The saturation field of the spin-½ Heisenberg J₁–J₄ chain

Each site n ∈ ℤ has a spin Sₙ of length ½ (ħ = 1), and

H = H₀ − h Sᶻ_total, with H₀ = Σₙ [Sₙ·Sₙ₊₁ + 0.5 Sₙ·Sₙ₊₄].

Bracket h_sat, the least h at which the polarized state is a ground state.

Upper bounds are rounded up.

The polarized state has ⟨H₀⟩ = 1/4 + 0.5 × 1/4 = 0.375 per site. A magnon (one spin lowered by a step) of momentum k costs h + T(k), with T(k) = −1.5 + cos k + 0.5 cos 4k.

With u = cos k, h + T = h + 4u⁴ − 4u² + u − 1. This is h at k = 0 and h − 2 at k = π. Over all k, the largest root in h occurs at k ≈ 0.776π. Below it a magnon lowers the energy, so h_sat ≥ h₁ ≈ 2.73599.

For each spin let ν = ½ − Sᶻ and β = S⁺. Then, summing the quadratic form over sites, H = const + β†(h + T)β + V, with

V = Σₙ [νₙνₙ₊₁ + 0.5 νₙνₙ₊₄].

Every part is nonnegative at h₁, so h_sat = h₁ exactly.

For comparison, H is the sum of the translates of

K = (1/4) (S₁·S₂ + S₂·S₃ + S₃·S₄ + S₄·S₅) + (1/2) S₁·S₅ − h[(1/5) (Sᶻ₁ + Sᶻ₂ + Sᶻ₃ + Sᶻ₄ + Sᶻ₅)],

whose polarized state lies below all its states with 1, 2, 3 and 4 magnons beyond h ≈ 3.3142, 2.551, 1.700 and 0.829 respectively (no larger number needs more than the highest of these), so h_sat ≤ 3.315. Adding to K the best terms that cancel between translates gives 2.73600.

With coupling g on Sₙ·Sₙ₊₄, the cluster S₁…S₇ confirms each h₁ as h_sat to 0.00001:

g | h₁ | reached at
−0.5 | 2 | k = π
0.25 | (25 + 5√5)/16 ≈ 2.2613 | k ≈ 0.800π
0.75 | 3.2268 | k ≈ 0.768π
1 | 3.7221 | k ≈ 0.764π
1.5 | 4.7172 | k ≈ 0.759π
2 | 5.7148 | k ≈ 0.757π